Certified correlations of a spin-(½, 3/2, ½) Heisenberg strip with three sites, one triangle and two squares per cell

Each cell n ∈ ℤ has spins aₙ, bₙ and cₙ of lengths ½, 3/2 and ½ (ħ = 1), and

H = Σₙ [−0.75 (aₙ·bₙ + aₙ·bₙ₊₁ + bₙ·aₙ₊₁) + aₙ·cₙ + bₙ·cₙ + cₙ·aₙ₊₂].

Bound the mean of O = cₙ·aₙ₊₂, averaged over n, in every ground state, and then other correlations.

Bounds, including those on probabilities, are rounded outwards (lower ones down, upper ones up). Widths and probabilities come from the printed bounds.

The spectrum of O runs from −0.75 to 0.25. A matrix-product state of bond dimension χ = 48 has energy at most U = −3.2907 per cell. A ground state of H is a trial state for H + tΣₙO, so if that operator's energy is at least L(t), then t⟨O⟩ ≥ L(t) − U.

For t = 1, that operator is the sum of the translates of

K = −0.75 a₂·b₂ + a₁·c₁ − 0.75 a₁·b₂ + b₁·c₁ + 0.25 b₁·a₂ − b₂·a₃ + 2 c₁·a₃.

The cluster also holds c₂, which this operator leaves free but the sectors count. The lowest sectors of K begin at −3.746 for total spin 5/2, −3.765 for 7/2 and −3.765 for 9/2. So ⟨O⟩ ≥ (−3.765 + 3.2907)/1 ≥ −0.475.

For t = −1, take

K = −0.65 a₁·b₁ − 0.1 a₂·b₂ + 0.45 a₁·c₁ + 0.55 a₂·c₂ − 0.75 a₁·b₂ + 0.45 b₁·c₁ + 0.55 b₂·c₂ − 0.55 b₁·a₂ − 0.2 b₂·a₃.

The lowest sectors of K begin at −2.324 for total spin 3/2, −2.810 for 5/2 and −3.080 for 7/2. So ⟨O⟩ ≤ (−3.080 + 3.2907)/(−1) ≤ −0.210.

Averaged over translations, any state's density matrix on the consecutive sites a₁, b₁, c₁, a₂, b₂, c₂, a₃, b₃, c₃ (written a₁…c₃) has equal marginals on its first and last six spins. Minimizing the energy over all such matrices, at round values of t picked with hindsight from the optimization below, gives:

t | L(t) | ⟨O⟩
−2 | −2.966 | ≤ −0.162
−1 | −3.064 | ≤ −0.226
−0.5 | −3.185 | ≤ −0.211
0.5 | −3.493 | ≥ −0.405
1 | −3.676 | ≥ −0.386
2 | −4.102 | ≥ −0.406

With t optimized for each side, and shown rounded, the interval closes as follows. Each row rests on separate certificates, which are not printed. Widths are fractions of the operator's spectral range.

best cluster tried of each length, by L(0) | L(0) | best t (lower, upper) | ⟨O⟩ | width | time
c₁…b₃ | −3.487 | 2.75, −1.106 | −0.652 to −0.178 | 47% | 0.1 s
a₁…a₃ | −3.359 | 1.18, −0.928 | −0.434 to −0.218 | 22% | 0.2 s
a₁…b₃ | −3.330 | 1.01, −0.94 | −0.388 to −0.227 | 16% | 1 s
a₁…c₃ | −3.329 | 0.982, −0.93 | −0.385 to −0.227 | 16% | 5 s

Without any U, a₁…c₃ allows −0.75 to 0.25; with U = −2.937 (χ = 1), −0.554 to 0.008; with U = −3.237 (χ = 2), −0.428 to −0.174; with U = −3.2834 (χ = 4), −0.393 to −0.220.

The same method bounds other means. The last two columns, from the density matrix that gives L(0) and from the trial state, are uncertified.

operator | spectral range | proved on a₁…c₃ | width | at L(0) | trial state
aₙ·bₙ | 2 | 0.690 to 0.75 | 3.0% | 0.735 | 0.739
aₙ·cₙ | 1 | −0.386 to −0.227 | 16% | −0.307 | −0.312
aₙ·bₙ₊₁ | 2 | 0.669 to 0.75 | 4.1% | 0.735 | 0.704
bₙ·cₙ | 2 | −1.168 to −0.966 | 10% | −1.083 | −1.086
bₙ·aₙ₊₁ | 2 | 0.646 to 0.740 | 4.7% | 0.704 | 0.706
cₙ·aₙ₊₂ | 1 | −0.385 to −0.227 | 16% | −0.307 | −0.280
cₙ·aₙ₊₁ | 1 | −0.300 to −0.150 | 15% | −0.225 | −0.226
cₙ·bₙ₊₁ | 2 | −0.808 to −0.454 | 18% | −0.640 | −0.640
aₙ·aₙ₊₁ | 1 | 0.214 to 0.25 | 3.6% | 0.244 | 0.238

These averages over n have consequences. The spins aₙ and bₙ add up to 1 with mean probability 0.0 to 3.0%. The spins aₙ and bₙ₊₁ add up to 1 with mean probability 0.0 to 4.1%. The spins bₙ and cₙ are entangled for at least some n, as −0.966 < −0.75, the limit for separable states. The spins bₙ and aₙ₊₁ add up to 1 with mean probability 0.5 to 5.2%.